Interstitial ordering on the triangular lattice, with a hard core, V₂, V₃, V₄ and V₅

The infinite triangular lattice consists of the integer points (x, y), with metric R² = x² + xy + y². Each site has an occupation n = 0 or 1, and H = Σ V nᵢnⱼ, counting each pair once, with couplings labelled by symmetry class. No two particles may form a pair of class 1. The particles model guest atoms in one gallery of a layered host, ignoring any lower symmetry of the host.

class | R² | example | pairs per site
1 | 1 | (0,0) to (1,0) | 3
2 | 3 | (0,0) to (1,1) | 3
3 | 4 | (0,0) to (2,0) | 3
4 | 7 | (0,0) to (2,1) | 6
5 | 9 | (0,0) to (3,0) | 3

Bound the least energy per site E₀ at each filling θ from 0 to close packing, for (V₂, V₃, V₄, V₅) = (12, −7, 6, 4), (20, 18, −8, 19), (20, 5, −8, 3), (8, 4, 2, −1) and (12, 2, 1, 2).

With spatial averages θ = ⟨n⟩ and P = ⟨nᵢnⱼ⟩, the energy per site is E = 3V₂P₂ + 3V₃P₃ + 6V₄P₄ + 3V₅P₅. An inequality that holds in every state of a small cluster can be averaged over all the cluster's symmetry images. That makes it a linear constraint on these moments in any configuration, periodic or not. Below, a, b, c, … are the values on a cluster's sites, in order, and brackets give the classes of their pairs. Coexisting domains of two structures attain the chord between their points (θ, E). Kanamori's method proves a chord to be E₀ by writing E minus the chord as a sum of nonnegative terms.

For (12, −7, 6, 4), E = 36P₂ − 21P₃ + 36P₄ + 12P₅. A search of periodic cells suggests these structures, with moments (θ, P₂, P₃, P₄, P₅):
I: the empty lattice; (0, 0, 0, 0, 0); E = 0
II: particles only at (0,0), with periods (2,0), (0,2) (4-site 2×2 cell); (1/4, 0, 1/4, 0, 0); E = −21/4
III: particles only where x − y ≡ 0 mod 3 (3-site √3×√3 cell); (1/3, 1/3, 0, 0, 1/3); E = 16

On the right triangle a (0,0), b (2,0), c (0,1) [ac excluded; bc in class 2; ab in 3], the integer N = a−b+c has ⟨N⟩ = θ and ⟨N²⟩ = 3θ − 2P₂ − 2P₃, so N(N−1) ≥ 0 gives L₁ = θ − P₂ − P₃ ≥ 0.
Chord I–II is exact, as E + 21θ = 21L₁ + 57P₂ + 36P₄ + 12P₅ ≥ 0.
On the 4-site cluster a (0,−1), b (−2,0), c (1,0), d (0,1) [cd excluded; ab, ac in 2; ad in 3; bd in 4; bc in 5], N = b+c+d−a has ⟨N⟩ = 2θ and ⟨N²⟩ = 4θ − 4P₂ − 2P₃ + 2P₄ + 2P₅, so N(N−1) ≥ 0 gives L₂ = θ − 2P₂ − P₃ + P₄ + P₅ ≥ 0.
On the rhombus a (0,0), b (1,0), c (0,1), d (1,1) [ab, ac, bc, bd, cd excluded; ad in 2], N = a+b+c+d has ⟨N⟩ = 4θ and ⟨N²⟩ = 4θ + 2P₂, so (N−1)(N−2) ≥ 0 gives L₃ = 1 − 4θ + P₂ ≥ 0.
Chord II–III is exact, as E − (255θ − 69) = 9L₁ + 12L₂ + 69L₃ + 24P₄ ≥ 0.
Also 1/3 − θ = (1/3)L₁ + (1/3)L₃ + (1/3)P₃, so III is close-packed.

So at chemical potential μ the ground state has θ = 1/4 for −21 < μ < 255. A linear program at fixed θ also bounds E₀, starting from the range that the one-site moment leaves each term alone (Fréchet's inequalities). The table gives its bound at the θ of II and III as larger clusters are admitted, and the worst gap there, relative to |E| = 16 of III.

θ | 1/4 | 1/3 | gap
each term alone (Fréchet) | −21/4 | −7 | 144%
plus L on ≤ 3 sites | −21/4 | −7 | 144%
plus L on ≤ 4 sites | −21/4 | 16 | 0

For (20, 18, −8, 19), E = 60P₂ + 54P₃ − 48P₄ + 57P₅. The candidates are:
I: θ = 0, E = 0
IV: particles only where 2x − y ≡ 0 mod 7 (7-site √7×√7 cell); (1/7, 0, 0, 1/14, 0); E = −24/7
V: particles only where x − y ≡ 0 mod 5 (5-site cell); (1/5, 1/15, 0, 1/15, 0); E = 4/5
VI: particles only where x − y ≡ 0 mod 4 (4-site cell); (1/4, 1/12, 1/12, 1/12, 0); E = 11/2
VII: particles only where x − y ≡ 0, 3 mod 7 (7-site cell); (2/7, 4/21, 1/21, 1/21, 2/21); E = 120/7
III: θ = 1/3, E = 39

On a (−1,−1), b (0,0), c (1,0), d (0,1) [bc, bd, cd excluded; ab in 2; ac, ad in 4], N = b+c+d−a has ⟨N⟩ = 2θ and ⟨N²⟩ = 4θ − 2P₂ − 4P₄, so N(N−1) ≥ 0 gives L₄ = θ − P₂ − 2P₄ ≥ 0.
Chord I–IV is exact, as E + 24θ = 24L₄ + 84P₂ + 54P₃ + 57P₅ ≥ 0.
On the centred hexagon a (1,0), b (2,0), c (0,1), d (1,1), e (2,1), f (0,2), g (1,2), add these lines, whose means follow the arrows:
  −(a + b + c + d + e + f + g) → −7θ
  ae + af + bc + bg + cg + ef → 6P₂
  ag + bf + ce → 3P₃
Over 19 allowed states the least sum is −1, so L₅ = 1 − 7θ + 6P₂ + 3P₃ ≥ 0.
Chord IV–V is exact, as E − (74θ − 14) = 24L₄ + 14L₅ + 12P₃ + 57P₅ ≥ 0.
On the centred triangle a (0,0), b (3,0), c (1,1), d (0,3) [ac, bc, cd in 2; ab, ad, bd in 5], N = a+b−c+d has ⟨N⟩ = 2θ and ⟨N²⟩ = 4θ − 6P₂ + 6P₅, so N(N−1) ≥ 0 gives L₆ = θ − 3P₂ + 3P₅ ≥ 0.
Chord V–VI is exact, as E − (94θ − 18) = 24L₄ + 18L₅ + 8L₆ + 33P₅ ≥ 0.
On a (0,0), b (1,0), c (0,1), d (2,1) [ab, ac, bc excluded; bd in 2; cd in 3; ad in 4], N = a+b+c−d has ⟨N⟩ = 2θ and ⟨N²⟩ = 4θ − 2P₂ − 2P₃ − 2P₄, so N(N−1) ≥ 0 gives L₇ = θ − P₂ − P₃ − P₄ ≥ 0.
On a (0,0), b (1,0), c (2,0), d (0,1), e (1,1) [ab, ad, bc, bd, be, ce, de excluded; ae, cd in 2; ac in 3], N = a+b+c+d+e has ⟨N⟩ = 5θ and ⟨N²⟩ = 5θ + 4P₂ + 2P₃, so (N−1)(N−2) ≥ 0 gives L₈ = 1 − 5θ + 2P₂ + P₃ ≥ 0.
Chord VI–VII is exact, as E − (326θ − 76) = 13L₄ + 19L₆ + 22L₇ + 76L₈ ≥ 0.
Chord VII–III is exact, as E − (459θ − 114) = 57L₂ + 51L₄ + 3L₇ + 114L₈ ≥ 0.
So θ = 1/7 for −24 < μ < 74, θ = 1/5 for 74 < μ < 94, θ = 1/4 for 94 < μ < 326 and θ = 2/7 for 326 < μ < 459. At θ = 1/3 the linear program's bound, with Fréchet's inequalities always kept, drops from 39 to 98/3 without L₂. No other single L matters there.

For (20, 5, −8, 3), E = 60P₂ + 15P₃ − 48P₄ + 9P₅. The candidates are:
I: θ = 0, E = 0
IV: θ = 1/7, E = −24/7
VI: θ = 1/4, E = 9/4
VII: θ = 2/7, E = 75/7
III: θ = 1/3, E = 23

Chord I–IV is exact, as E + 24θ = 24L₄ + 84P₂ + 15P₃ + 9P₅ ≥ 0.
On a (0,−1), b (1,0), c (2,0), d (0,1), e (1,1) [bc, bd, be, ce, de excluded; ab, cd in 2; ad in 3; ac, ae in 4], N = b+c+d+e−a has ⟨N⟩ = 3θ and ⟨N²⟩ = 5θ − 2P₃ − 4P₄, so N(N−1) ≥ 0 gives L₉ = θ − P₃ − 2P₄ ≥ 0.
Chord IV–VI is exact, as E − (53θ − 11) = 6L₄ + 11L₅ + 18L₉ + 9P₅ ≥ 0.
Chord VI–VII is exact, as E − (237θ − 57) = 3L₄ + 3L₆ + 42L₇ + 57L₈ ≥ 0.
Chord VII–III is exact, as E − (258θ − 63) = 9L₂ + 9L₄ + 39L₇ + 63L₈ ≥ 0.
So θ = 1/7 for −24 < μ < 53, θ = 1/4 for 53 < μ < 237 and θ = 2/7 for 237 < μ < 258. At θ = 1/3 the linear program's bound drops from 23 to 22 without L₂. No other single L matters there.

For (8, 4, 2, −1), E = 24P₂ + 12P₃ + 12P₄ − 3P₅. The candidates are:
I: θ = 0, E = 0
VIII: particles only at (0,0), with periods (3,0), (0,3) (9-site 3×3 cell); (1/9, 0, 0, 0, 1/9); E = −1/3
IX: particles only at (0,0), (1,1), with periods (3,0), (0,3) (9-site 3×3 cell); (2/9, 1/9, 0, 0, 2/9); E = 2
II: θ = 1/4, E = 3
III: θ = 1/3, E = 7

On (0,0), (1,0), (3,0) [ab excluded; bc in 3; ac in 5], (a+b−c)(a+b−c−1) ≥ 0 gives L₁₀ = θ − P₃ − P₅ ≥ 0.
Chord I–VIII is exact, as E + 3θ = 3L₁₀ + 24P₂ + 15P₃ + 12P₄ ≥ 0.
On a (2,−1), b (0,0), c (1,0), d (2,0), e (−1,1), f (0,1), g (1,1), k (0,2), l (1,2), add:
  −(a + b + c + d + e + f + g + k + l) → −9θ
  ab + ag + bg + ce + ck + df + dl + ek + fl → 9P₂
  af + bd + bk + cl + dk + eg → 6P₃
  ae + ak + al + bl + de + el → 6P₄
Over 45 allowed states the least sum is −1, so L₁₁ = 1 − 9θ + 9P₂ + 6P₃ + 6P₄ ≥ 0.
On a (2,−1), b (0,0), c (1,0), d (2,0), e (0,1), f (1,1), g (2,1), k (0,2), l (1,2), add:
  −(a + b + c + d + e + f + g + k + l) → −9θ
  ab + af + bf + cg + ck + de + dl + el + gk → 9P₂
  ae + ag + bd + bk + cl + dk + eg → 7P₃
  ak + al + bg + bl → 4P₄
Over 43 allowed states the least sum is −1, so L₁₂ = 1 − 9θ + 9P₂ + 7P₃ + 4P₄ ≥ 0.
On a (2,−1), b (0,0), c (1,0), d (2,0), e (3,0), f (0,1), g (1,1), k (2,1), l (0,2), m (1,2), o (2,2), add:
  −(c + d + f + g + k + l + m) → −7θ
  ae + ag + ck + cl + df + dm + eg + fm + kl → 9P₂
  cm + dl + fk → 3P₃
  al + bm + el + fo → 4P₄
  −(ao + be) → −2P₅
Over 103 allowed states the least sum is −1, so L₁₃ = 1 − 7θ + 9P₂ + 3P₃ + 4P₄ − 2P₅ ≥ 0.
Chord VIII–IX is exact, as E − (21θ − 8/3) = (2/3)L₁₁ + (1/2)L₁₂ + (3/2)L₁₃ ≥ 0.
On a (0,0), b (1,0), c (2,0), d (0,1), e (1,1), f (2,1) [ab, ad, bc, bd, be, ce, cf, de, ef excluded; ae, bf, cd in 2; ac, df in 3; af in 4], L₁₄ = ⟨(1−a)(1−b)(1−c)(1−d)(1−e)(1−f)⟩ = 1 − 6θ + 3P₂ + 2P₃ + P₄ ≥ 0.
Chord IX–II is exact, as E − (36θ − 6) = L₁₀ + L₁₃ + 5L₁₄ + 3P₄ ≥ 0.
Chord II–III is exact, as E − (48θ − 9) = (3/2)L₃ + 3L₁₀ + (15/2)L₁₄ + (9/2)P₄ ≥ 0.
So θ = 1/9 for −3 < μ < 21, θ = 2/9 for 21 < μ < 36 and θ = 1/4 for 36 < μ < 48.

For (12, 2, 1, 2), E = 36P₂ + 6P₃ + 6P₄ + 6P₅. The candidates are:
I: θ = 0, E = 0
X: particles only at (0,0), with periods (2,2), (−2,4) (12-site 2√3×2√3 cell); (1/12, 0, 0, 0, 0); E = 0
XI: particles only at (0,0), (2,0), with periods (2,2), (−2,4) (12-site 2√3×2√3 cell); (1/6, 0, 1/12, 0, 0); E = 1/2
II: θ = 1/4, E = 3/2
III: θ = 1/3, E = 14

Chord I–X is exact, as E = 36P₂ + 6P₃ + 6P₄ + 6P₅ ≥ 0.
On a (0,−1), b (1,−1), c (2,−1), d (−1,0), e (0,0), f (1,0), g (2,0), k (−1,1), l (0,1), m (1,1), o (−1,2), p (0,2), add:
  −(a + b + c + d + e + f + g + k + l + m + o + p) → −12θ
  af + ak + bd + bg + bl + ce + cm + dl + em + eo + fk + fp + gl + kp + mo → 15P₂
  ac + al + bk + bm + cl + df + do + eg + ep + fo + gp + km → 12P₃
  ag + am + ao + bo + bp + cd + ck + cp + dm + dp + gk + go → 12P₄
  ap + co + dg → 3P₅
Over 115 allowed states the least sum is −1, so L₁₅ = 1 − 12θ + 15P₂ + 12P₃ + 12P₄ + 3P₅ ≥ 0.
Chord X–XI is exact, as E − (6θ − 1/2) = (1/2)L₁₅ + (57/2)P₂ + (9/2)P₅ ≥ 0.
On a (0,−1), b (−1,0), c (0,0), d (1,0), e (2,0), f (−1,1), g (0,1), k (1,1), add:
  −(a + b + c + d + e + f + g + k) → −8θ
  ad + af + bg + ck + df + eg → 6P₂
  ag + bd + ce + fk → 4P₃
  ae + ak + bk + ef → 4P₄
  be → P₅
Over 29 allowed states the least sum is −1, so L₁₆ = 1 − 8θ + 6P₂ + 4P₃ + 4P₄ + P₅ ≥ 0.
Chord XI–II is exact, as E − (12θ − 3/2) = (3/2)L₁₆ + 27P₂ + (9/2)P₅ ≥ 0.
Chord II–III is exact, as E − (150θ − 36) = 6L₂ + 24L₃ + 12L₇ + 12L₁₄ ≥ 0.
So θ = 1/12 for 0 < μ < 6, θ = 1/6 for 6 < μ < 12 and θ = 1/4 for 12 < μ < 150. At θ = 1/3 the linear program's bound drops from 14 to 40/3 without L₂. No other single L matters there.

The searches whose results were kept took 0.6 s, with candidate clusters and inequalities already listed.